Shooting with a truncated series for a Coulomb-plus-quadratic potential in three dimensions

(a) A particle in three dimensions has H = −∇² + V with V = 4r² − 6/r (ħ²/2m = 1). E₀ is its lowest energy. Enclose E₀ with a few terms of a Taylor series.
(b) As in (a), with V = 4r² − 10/r.
(c) As in (a), with V = 4r² − 16/r.

Bounds are rounded outwards (lower ones down, upper ones up). Gaps and percentages come from the rounded numbers as printed.

(a) The ground state has no node, so work among radial states. Here ∇²ψ = ψ″ + 2ψ′/r, with weight r².

Solve (H − E)Pφ = 0 by a series P = Σcₙrⁿ with c₀ = 1, and cut it off, leaving (H − E)Pφ = Rφ. If P > 0 and R ≥ 0, Barta's inequality gives E₀ ≥ E. If R ≤ 0 up to a first zero of P, then Pφ cut off there is a trial state, and E₀ ≤ E.

With E = −17/2 and φ = e^(−4r), n(n + 1)cₙ = (8n − 6)cₙ₋₁ − (15/2)cₙ₋₂ + 4cₙ₋₄. So c₁ = 2/2 = 1 and c₂ = (10 − 15/2)/6 = 5/12. Stopping there,
  P = 5r²/12 + r + 1 > 0
  R = 5r⁴/3 + 4r³ + 7r²/8 ≥ 0
so E₀ ≥ −17/2 = −8.5.

With E = −8 and φ = e^(−5r/2), n(n + 1)cₙ = (5n − 6)cₙ₋₁ + (7/4)cₙ₋₂ + 4cₙ₋₄. So c₁ = (−1)/2 = −1/2, c₂ = (−2 + 7/4)/6 = −1/24, c₃ = (−3/8 − 7/8)/12 = −5/48 and c₄ = (−35/24 − 7/96 + 4)/20 = 79/640. Stopping there,
  P = 79r⁴/640 − 5r³/48 − r²/24 − r/2 + 1 = (r − 3/2)²(79r²/640 + 511r/1920 + 4/9) + 797r²/23040 + 1801r/7680 > 0
  R = 79r⁶/160 − 5r⁵/12 + 379r⁴/7680 + 313r³/1920 = (79/160)r⁴(r − 1)² + (137/240)r³(r − 1/2)² + 971r⁴/7680 + 13r³/640 ≥ 0
so E₀ ≥ −8.

With E = −31/4 and φ = e^(−7r/2), n(n + 1)cₙ = (7n − 6)cₙ₋₁ − (9/2)cₙ₋₂ + 4cₙ₋₄. So c₁ = 1/2, c₂ = (4 − 9/2)/6 = −1/12 and c₃ = (−5/4 − 9/4)/12 = −7/24. Stopping there,
  P(2) = 1 + 1 − 1/3 − 7/3 < 0
  −R = 7r⁵/6 + r⁴/3 − 53r³/16 + 49r²/24 = r²(r − 1)²(7r/6 + 5/3) + r²(r − 55/96)² + 431r²/9216 ≥ 0 up to r = 2
so E₀ ≤ −31/4 = −7.75.

With E = −39/5 and φ = e^(−4r), n(n + 1)cₙ = (8n − 6)cₙ₋₁ − (41/5)cₙ₋₂ + 4cₙ₋₄. So c₁ = 2/2 = 1, c₂ = (10 − 41/5)/6 = 3/10, c₃ = (27/5 − 41/5)/12 = −7/30 and c₄ = (−91/15 − 123/50 + 4)/20 = −679/3000. Stopping there,
  P(2) = 1 + 2 + 6/5 − 28/15 − 1358/375 < 0
  −R = 679r⁶/750 + 14r⁵/15 − 45839r⁴/15000 + 891r³/500 = r³(r − 3/4)²(679r/750 + 3437/1500) + r³(789/1600 − 7691r/60000) ≥ 0 up to r = 2
so E₀ ≤ −39/5 = −7.8.

So −8.000 ≤ E₀ ≤ −7.800, a gap of 1.8% of the kinetic energy (10.9). Numerically (uncertified) E₀ ≈ −7.8687. On the same scale the lower bounds −8.500 and −8.000 miss it by 5.8% and 1.2%, and the upper bounds −7.750 and −7.800 by 1.1% and 0.63%.

(b) With E = −74/3 and φ = e^(−6r), n(n + 1)cₙ = (12n − 10)cₙ₋₁ − (34/3)cₙ₋₂ + 4cₙ₋₄. So c₁ = 2/2 = 1 and c₂ = (14 − 34/3)/6 = 4/9. Stopping there,
  P = 4r²/9 + r + 1 > 0
  R = 16r⁴/9 + 4r³ − 28r²/27 + 2r/9 = (98/81)r(r − 3/7)² + 16r⁴/9 + 226r³/81 ≥ 0
so E₀ ≥ −74/3 > −24.667.

With E = −123/5 and φ = e^(−5r), n(n + 1)cₙ = (10n − 10)cₙ₋₁ − (2/5)cₙ₋₂ + 4cₙ₋₄. So c₁ = 0/2 = 0, c₂ = (−2/5)/6 = −1/15, c₃ = (−4/3)/12 = −1/9 and c₄ = (−10/3 + 2/75 + 4)/20 = 13/375. Stopping there,
  P = 13r⁴/375 − r³/9 − r²/15 + 1 = r(r − 3)²(13r/375 + 109/1125) + (76/375)(r − 327/152)² + 2357/38000 > 0
  R = 52r⁶/375 − 4r⁵/9 − 526r⁴/1875 + 322r³/225 = (52/375)r⁴(r − 5/2)² + (56/225)r³(r − 7/3)² + 241r⁴/16875 + 154r³/2025 ≥ 0
so E₀ ≥ −123/5 = −24.6.

With E = −49/2 and φ = e^(−5r), n(n + 1)cₙ = (10n − 10)cₙ₋₁ − (1/2)cₙ₋₂ + 4cₙ₋₄. So c₁ = 0/2 = 0, c₂ = (−1/2)/6 = −1/12 and c₃ = (−5/3)/12 = −5/36. Stopping there,
  P(2) = 1 − 1/3 − 10/9 < 0
  −R = 5r⁵/9 + r⁴/3 − 5r³/72 + r²/8 = (25/2592)r²(r − 18/5)² + 5r⁵/9 + 839r⁴/2592 ≥ 0 up to r = 2
so E₀ ≤ −49/2 = −24.5.

So −24.600 ≤ E₀ ≤ −24.500, a gap of 0.39% of the kinetic energy (25.9). Numerically (uncertified) E₀ ≈ −24.5347. On the same scale the lower bounds −24.667 and −24.600 miss it by 0.51% and 0.25%, and the upper by 0.13%.

(c) With E = −639/10 and φ = e^(−19r/2), n(n + 1)cₙ = (19n − 16)cₙ₋₁ − (527/20)cₙ₋₂ + 4cₙ₋₄. So c₁ = 3/2, c₂ = (33 − 527/20)/6 = 133/120 and c₃ = (5453/120 − 1581/40)/12 = 71/144. Stopping there,
  P = 71r³/144 + 133r²/120 + 3r/2 + 1 > 0
  R = 71r⁵/36 + 133r⁴/30 − 20137r³/2880 + 3503r²/800 = r²(r − 2/3)²(71r/36 + 1907/270) + 13381r³/8640 + 240989r²/194400 ≥ 0
so E₀ ≥ −639/10 = −63.9.

With E = −319/5 and φ = e^(−8r), n(n + 1)cₙ = (16n − 16)cₙ₋₁ − (1/5)cₙ₋₂ + 4cₙ₋₄. So c₁ = 0/2 = 0, c₂ = (−1/5)/6 = −1/30 and c₃ = (−16/15)/12 = −4/45. Stopping there,
  P(3) = 1 − 3/10 − 12/5 < 0
  −R = 16r⁵/45 + 2r⁴/15 − 4r³/225 + 13r²/50 = (16/45)r³(r + 3/16)² + r²(13/50 − 109r/3600) ≥ 0 up to r = 3
so E₀ ≤ −319/5 = −63.8.

So −63.900 ≤ E₀ ≤ −63.800, a gap of 0.16% of the kinetic energy (64.4). Numerically (uncertified) E₀ ≈ −63.8135. On the same scale the lower bound misses it by 0.13%, and the upper by 0.021%.